The three lowest ⁴Pᵉ levels of Ar¹⁵⁺, by Lehmann's method

Ar¹⁵⁺ has three electrons around a clamped point nucleus of charge Z = 18. In the continuum, H = Σᵢ(pᵢ²/2 − 18/rᵢ) + Σᵢ<ⱼ 1/rᵢⱼ hartree. The sector ⁴Pᵉ has spin 3/2, L = 1 and even parity, with multiplets at E₁ ≤ E₂ ≤ …. Enclose E₁, E₂ and E₃.

Bounds and ranges are rounded outwards (lower ends down, upper ends up), with c and η rounded up. Gaps and the last table's ranges come from the printed numbers.

For a large nuclear charge Z, first-order perturbation theory gives:
order as Z → ∞ | configuration | energy | at Z = 18
1 | 1s2p² | −(3/4)Z² + 0.6155Z | −231.92
2 | 1s2p3p | −(49/72)Z² + 0.4264Z | −212.82
3 | 1s2p4p | −(21/32)Z² + 0.3413Z | −206.48
4 | 1s2p5p | −(129/200)Z² + 0.3009Z | −203.56

Lehmann's method needs a proved count of the ⁴Pᵉ levels below some ρ. Bazley's inequality 1/r₁₂ ≥ P(P r₁₂ P)⁻¹P gives solvable Hamiltonians below H, where P projects on pairs from a set of hydrogenic and compact Slater-type orbitals. All omitted orbitals of each l are lowered to the first of them (marked ≥) and feel no repulsion, so the lowest state that uses one is infinitely degenerate, and caps every bound.
orbitals | states | cap (core + omitted orbitals) | E₁ ≥ | E₂ ≥ | E₃ ≥ | E₄ ≥
no repulsion | – | – | −243 | −220.5 | −212.625 | −208.98
1s, 2p–5p | 10 | ³P° + ≥6p at −203.472 | −233.358 | −213.887 | −207.347 | −204.359
1s, 2p–6p + 5 compact | 137 | ³P° + ≥7p at −201.864 | −232.369 | −213.199 | −206.762 | −203.818
1s, 2p–7p + 25 compact | 2811 | ³P° + ≥8p at −201.051 | −232.257 | −213.073 | −206.668 | −203.718
1s, 2p–9p, 3d–4d + 25 compact | 4410 | ³P° + ≥10p at −200.139 | −232.256 | −213.072 | −206.663 | −203.715

From above, 500 Gaussians exp(−Σ aᵢⱼ rᵢ·rⱼ) times one component of u × v, with u and v linear in the rᵢ, projected on ⁴Pᵉ, give E₁ ≤ −232.236288, E₂ ≤ −213.05983 and E₃ ≤ −206.65259. E₁ and E₂ are at least 19 apart; E₂ and E₃ are at least 6.3 apart; E₃ and E₄ are at least 2.9 apart. So exactly three levels lie below ρ = −203.715.

If (H − x)(H − ρ)/(H + c) is negative on a j-dimensional trial space, with H + c > 0, at least j levels lie between x and ρ. For normalized Ritz vectors ψᵢ with values Uᵢ, the inverse is needed only on Rᵢ = (H − Uᵢ)ψᵢ, and only from above (Goerisch). Split H into kinetic and potential energy, T + V. In this sector H ≥ −232.256, so a dilation gives 0.74T + V ≥ −232.256/0.74. Hence H + c ≥ 0.26(T + 40) for c = 325 ≥ 0.26 × 40 + 232.256/0.74. Heat kernels then give a matrix η ≥ ⟨Rᵢ,(T + 40)⁻¹Rⱼ⟩. As (ρ + c)/0.26 ≤ 467, level i loses about 467ηᵢᵢ/(ρ − Uᵢ) while that is well below the spacings. Otherwise a higher vector's loss can drag down the levels beneath it. The proved bounds solve the whole 3×3 problem, in ball arithmetic.
20 Gaussians (0.9 s):
  U₁ = −231.817, ‖R₁‖² = 12800, η₁₁ = 0.313, proved E₁ ≥ −255.7
  U₂ = −212.437, ‖R₂‖² = 13400, η₂₂ = 0.469, proved E₂ ≥ −236.8
  U₃ = −206.127, ‖R₃‖² = 13400, η₃₃ = 0.430, proved E₃ ≥ −231.9
60 Gaussians (3.5 s):
  U₁ = −232.225, ‖R₁‖² = 3710, loss ≈ 467 × 0.0111/28.5 = 0.18, proved E₁ ≥ −232.407
  U₂ = −213.042, ‖R₂‖² = 3980, loss ≈ 467 × 0.0169/9.33 = 0.85, proved E₂ ≥ −213.914
  U₃ = −206.635, ‖R₃‖² = 3880, loss ≈ 467 × 0.0149/2.92 = 2.4, proved E₃ ≥ −208.93
200 Gaussians (21 s):
  U₁ = −232.23615, ‖R₁‖² = 565, loss ≈ 467 × 1.56×10⁻⁴/28.5 = 0.0026, proved E₁ ≥ −232.23871
  U₂ = −213.05967, ‖R₂‖² = 562, loss ≈ 467 × 2.00×10⁻⁴/9.34 = 0.010, proved E₂ ≥ −213.06962
  U₃ = −206.6523, ‖R₃‖² = 573, loss ≈ 467 × 2.56×10⁻⁴/2.94 = 0.041, proved E₃ ≥ −206.6930
500 Gaussians (100 s):
  U₁ = −232.236288, ‖R₁‖² = 101, loss ≈ 467 × 1.24×10⁻⁵/28.5 = 2.0×10⁻⁴, proved E₁ ≥ −232.236491
  U₂ = −213.05983, ‖R₂‖² = 124, loss ≈ 467 × 2.49×10⁻⁵/9.34 = 0.0012, proved E₂ ≥ −213.06108
  U₃ = −206.65259, ‖R₃‖² = 122, loss ≈ 467 × 3.60×10⁻⁵/2.94 = 0.0057, proved E₃ ≥ −206.65830

Lower bounds with 500 Gaussians, and gaps relative to binding energies of about 33.7, 14.5 and 8.14:
method | E₁ | E₂ | E₃
comparison Hamiltonian | −232.256 (0.058%) | −213.072 (0.084%) | −206.663 (0.13%)
Lehmann without the weight 1/(H + c) | −248.5 (48%) | −235.8 (157%) | −226.3 (241%)
one vector, ρ = the next comparison level | −232.236563 (0.00082%) | −213.06160 (0.012%) | −206.65830 (0.070%)
one vector, ρ = the bound just proved for the level above | −232.236563 (0.00082%) | −213.06160 (0.012%) | −206.65830 (0.070%)
all three vectors together | −232.236491 (0.00060%) | −213.06108 (0.0086%) | −206.65830 (0.070%)
For E₁, moving ρ from −213.072 to −203.715 by including the higher vectors narrows the gap by a factor of 1.4.

A core with L = 0 and even parity can't couple with a free electron to Pᵉ. The ⁴Pᵉ continuum starts at the lowest ³P° level of Ar¹⁶⁺, which a separate calculation puts in [−198.51101, −198.51084]. The best enclosures follow, with each binding energy also written as 128/ν². The last two columns are the trial states', and uncertified.
i | Eᵢ | Eᵢ − E₁ | binding | ν | ⟨Σrᵢ⟩ | repulsion
1 | [−232.236491, −232.236288] | 0 | [33.72527, 33.72566] | [1.948160, 1.948172] | 0.677 | 10.44
2 | [−213.06108, −213.05983] | [19.1752, 19.1767] | [14.5488, 14.5503] | [2.96598, 2.96614] | 1.14 | 7.202
3 | [−206.65830, −206.65259] | [25.5779, 25.5840] | [8.1415, 8.1475] | [3.9636, 3.9651] | 1.79 | 5.800